A ground-state bootstrap for a spin-½ chain with XIZ and ZX terms

Each site n ∈ ℤ has a spin ½, with Pauli matrices Xₙ, Yₙ, Zₙ, and

H = Σₙ [XₙZₙ₊₂ − 0.5 ZₙXₙ₊₁].

Without a trial state, bound ⟨XₙZₙ₊₂⟩ and the energy per site, e, in every translation-invariant ground state.

Bounds are rounded outwards (lower ones down, upper ones up). Widths and percentages come from the printed bounds.

A ground state is stationary and no local operator A can lower its energy, so ⟨[H, A]⟩ = 0 and ⟨A†[H, A]⟩ ≥ 0. Here

[H, Xₙ] = 2i(−0.5YₙXₙ₊₁ + Xₙ₋₂Yₙ),
[H, Yₙ] = 2i(−0.5Zₙ₋₁Zₙ + 0.5XₙXₙ₊₁ − Xₙ₋₂Xₙ + ZₙZₙ₊₂),
[H, Zₙ] = 2i(0.5Zₙ₋₁Yₙ − YₙZₙ₊₂).

A semidefinite program over locally translation-invariant density matrices on four spins gives only ⟨XₙZₙ₊₂⟩ ≤ 1. Each line adds one equation, or the real part of one inequality, rescaled and with its strings translated to the origin. It was picked for its gain and brevity, from up to 12 violated ones tried at that step. Its value at the previous optimum and the program's new bound follow. Any last steps that gained almost nothing are left out.
- A = X₁Z₂: ⟨X₁Z₃⟩ ≤ 0 (was 1.00), and now ⟨XₙZₙ₊₂⟩ ≤ 0.001.

Starting afresh from e ≤ 1.061:
- A = Z₂ − 2iZ₁Y₂: ⟨13Z₁X₂ − 26X₁Z₃ + 8Z₁Z₄⟩ ≥ 4 (was −29.41), and now e ≤ 0.143.
- A = 2Z₂ + iZ₁Y₂: ⟨7Z₁X₂ − 14X₁Z₃ − 8Z₁Z₄⟩ ≥ −4 (was −9.70), and now e ≤ 0.001.
No short condition was found that clearly improves ⟨XₙZₙ₊₂⟩ ≥ −1.

The state may be averaged over complex conjugation and over the Pauli strings that commute with H, which settles many equations. With the remaining ones that fit the window (for single strings A within it), and the inequalities of all A on k adjacent spins, the bounds are as follows. Widths are those of e, relative to the estimate |e| ≈ 0.83229 from the trial state below.

spins | k | equations | ⟨XₙZₙ₊₂⟩ | e | width / |e| | time
3 | 1 | 0 | −1 to 0.334 | −1.061 to 0.001 | 128% | 0.04 s
4 | 2 | 1 | −1 to 0.001 | −1.061 to −0.053 | 121% | 0.06 s
5 | 3 | 5 | −0.700 to −0.331 | −0.896 to −0.470 | 51% | 0.1 s
6 | 4 | 13 | −0.674 to −0.442 | −0.873 to −0.587 | 34% | 1 s
7 | 4 | 56 | −0.671 to −0.452 | −0.8498 to −0.597 | 30% | 17 s

A matrix-product state of bond dimension 32 has ⟨XₙZₙ₊₂⟩ = −0.5938 and proves e ≤ −0.83229. On seven spins:

conditions | ⟨XₙZₙ₊₂⟩
equations only | −0.684 to 0.684
equations, k = 1 | −0.684 to 0.268
equations, k = 2 | −0.684 to 0.001
equations, k = 3 | −0.684 to −0.379
equations, k = 4 | −0.671 to −0.452
e ≤ −0.83229 only | −0.668 to −0.556
equations, k = 4, e ≤ −0.83229 | −0.644 to −0.574

The interval from commutators, of width 0.219, is 2.0 times wider than the one from the trial energy, of width 0.112. On seven spins positivity alone gives e ≥ −0.8501, and commutators raise that to −0.8498, closing about 2% of its gap to −0.83229. Without a trial state, the best bounds are −0.671 ≤ ⟨XₙZₙ₊₂⟩ ≤ −0.452 and −0.8498 ≤ e ≤ −0.597. They come from the first table's row for seven spins. The programs' certificates are not printed.